Ground-space overlaps and the gap of a 4-state chain with a matrix-product ground state

On an infinite chain with the states |0⟩, |1⟩, |2⟩, |3⟩, Ω has amplitudes ⋯A(s₁)A(s₂)⋯, where
A(0) = [[0,1], [1,−1]]
A(1) = [[0,1], [−1,−1]]
A(2) = [[1,0], [1,−1]]
A(3) = [[2,−1], [−1,1]]
In H = Σhᵢ, each h projects 2 adjacent sites on the kernel of their density matrix in Ω. Bound the bulk gap Δ.

All bounds are rounded outwards (lower ones down, upper ones up). Percentages come from the printed bounds.

The entries of A(s₁)A(s₂) give the 2-site states that occur in Ω:
(1,1): |00⟩ − |01⟩ + |02⟩ − |03⟩ + |10⟩ − |11⟩ + |12⟩ − |13⟩ + |22⟩ + 2|23⟩ − |30⟩ + |31⟩ + |32⟩ + 5|33⟩
(1,2): −|00⟩ − |01⟩ − |02⟩ + |03⟩ − |10⟩ − |11⟩ − |12⟩ + |13⟩ + |20⟩ + |21⟩ − |23⟩ + 3|30⟩ + 3|31⟩ + |32⟩ − 3|33⟩
(2,1): −|00⟩ + |01⟩ + 3|03⟩ − |10⟩ + |11⟩ − 2|12⟩ − |13⟩ − |20⟩ + |21⟩ + 3|23⟩ + |30⟩ − |31⟩ − 3|33⟩
(2,2): 2|00⟩ + 2|01⟩ + |02⟩ − 2|03⟩ + |12⟩ + 2|20⟩ + 2|21⟩ + |22⟩ − 2|23⟩ − 2|30⟩ − 2|31⟩ − |32⟩ + 2|33⟩
They span 4 of 16 dimensions. Products of length 1 span all 2×2 matrices and 2 sites have exactly 4 zero-energy states. So on any longer stretch those differ only by their end indices, and Ω is the infinite chain's only one.

Lower bounds. Let εₘ be the least nonzero level of m consecutive terms with open ends. Terms more than 1 apart commute, so their products are ≥ 0, and ‖h‖ ≤ 1. Squaring the block and adding its translates, as Knabe did, then gives Δ ≥ (mεₘ − 1)/(m − 1). Gosset and Mozgunov's weights j(m + 1 − j) on the terms give (25/21)(ε₄ − 1/5) at m = 4. A semidefinite program also finds a γ for which H² − γH splits into positive m-term pieces and positive distant products, so Δ ≥ γ.
m | largest matrix | εₘ ≥ | Knabe | Gosset–Mozgunov | unknowns in the program | γ | seconds
2 | 64 | 0.5685 | 0.137 | 0.137 | 78 | 0.5729 | 0.06
3 | 256 | 0.5619 | 0.342 | 0.363 | 1830 | 0.57936 | 5
4 | 1024 | 0.5603 | 0.413 | 0.428 | – | not run | 1

The transfer map E(X) = ΣA(s)XA(s)ᵀ is [[5,−2,−2,3], [−1,1,1,−3], [−1,1,1,−3], [4,−2,−2,4]] on X₁₁,X₁₂,X₂₁,X₂₂. From x²(x − 1)(x − 10) = 0 its top eigenvalue is λ = 10, with left eigenvector L = [[2,−1], [−1,2]] and right R = [[2,−1], [−1,2]]. The next in modulus is 1, so the correlation length is 0.434.

Inner products of n-site ground states are entries of Eⁿ:
E²: [[41,−20,−20,39], [−19,10,10,−21], [−19,10,10,−21], [40,−20,−20,40]]
E³: [[401,−200,−200,399], [−199,100,100,−201], [−199,100,100,−201], [400,−200,−200,400]]
E⁴: [[4001,−2000,−2000,3999], [−1999,1000,1000,−2001], [−1999,1000,1000,−2001], [4000,−2000,−2000,4000]]
E⁵: [[40001,−20000,−20000,39999], [−19999,10000,10000,−20001], [−19999,10000,10000,−20001], [40000,−20000,−20000,40000]]
They fix δ = ‖G_XY G_YZ − G_XYZ‖, where G projects on the zero-energy states of adjacent stretches X, Y, Z. Following Fannes, Nachtergaele and Werner, cover the chain by blocks XY of m terms, s = |X| = |Z| sites apart. Each is at least εₘ(1 − G), and those projectors add up to an operator with gap at least 1 − 2δ. Averaging over the s placements gives Δ ≥ (s/m)εₘ(1 − 2δ):
2+1+2 sites: δ ≤ 0.345, Δ ≥ (2/2)·0.5685·0.31 ≥ 0.176
2+2+2 sites: δ ≤ 0.0344, Δ ≥ (2/3)·0.5619·0.9312 ≥ 0.348
3+2+3 sites: δ ≤ 0.0335, Δ ≥ (3/4)·0.5603·0.933 ≥ 0.392
Nachtergaele's martingale method instead sorts an excitation by the leftmost site Z at which it leaves the ground space. If YZ has n sites and m terms, X is infinite and δ√n < 1, then Δ ≥ εₘ(1 − δ√n)²/m:
∞+2+1 sites: δ ≤ 0.0333, δ√3 ≤ 0.058, Δ ≥ 0.5685·0.942²/2 ≥ 0.252
∞+3+1 sites: δ ≤ 0.00332, δ√4 ≤ 0.007, Δ ≥ 0.5619·0.993²/3 ≥ 0.184
∞+4+1 sites: δ ≤ 0.000332, δ√5 ≤ 0.001, Δ ≥ 0.5603·0.999²/4 ≥ 0.139

One site has density matrix [[11,4,5,−16], [4,5,1,−5], [5,1,5,−4], [−16,−5,−4,29]]/50. A single mode Σₓe^(ikx)(Oₓ − ⟨O⟩)Ω is orthogonal to Ω, so Δ is at most its energy f/S, where f and S are the Fourier sums over all x of ⟨O₀†HOₓ⟩ and of the connected Cₓ = ⟨O₀†Oₓ⟩. The 9 best distinct bounds from the |s⟩⟨t|, with k the best multiple of π/2 or π/3 for each O:
O | ⟨O⟩ | C₀, C₁, C₂ | f | k | S | Δ ≤
|1⟩⟨0| | 2/25 | 267/1250, −11/2500, −1/2500 | 0.259 − 0.0164 cos k | 0 | 0.204 | 1.19
|1⟩⟨1| | 1/10 | 9/100, 0, 0 | 0.1205 + 0.009321 cos k | π | 9/100 | 1.24
|1⟩⟨3| | −1/10 | 57/100, 1/250, −1/250 | 0.711 − 0.0666 cos k | 0 | 0.569 | 1.14
|2⟩⟨0| | 1/10 | 21/100, 1/1000, 7/10000 | 0.271 − 0.00748 cos k | 0 | 961/4500 | 1.24
|2⟩⟨3| | −2/25 | 717/1250, 23/5000, 11/2000 | 0.676 − 0.0441 cos k | 0 | 0.595 | 1.07
|3⟩⟨0| | −8/25 | 147/1250, 9/2500, 1/625 | 0.158 + 0.0124 cos k | π | 779/6875 | 1.29
|3⟩⟨1| | −1/10 | 9/100, 1/250, −1/250 | 0.114 + 0.00606 cos k | π/2 | 0.0979 | 1.17
|3⟩⟨2| | −2/25 | 117/1250, 23/5000, 11/2000 | 0.11565 − 0.0065357 cos k | 0 | 647/5625 | 0.949
|3⟩⟨3| | 29/50 | 609/2500, 36/625, −2/625 | 0.326 + 0.127 cos k | π/3 | 0.305 | 1.28
Optimizing a plane wave of one tensor that replaces the A's on 1, 2, 3, 4 sites (12, 48, 192, 768 parameters, 4 s) gives Δ ≤ 0.57999, 0.57957, 0.57956, 0.57956 at k = 0.

So 0.57936 ≤ Δ ≤ 0.57956, a width of 0.035% of the upper bound. Overlapping blocks reach 68% of the upper bound, and the martingale method 43%.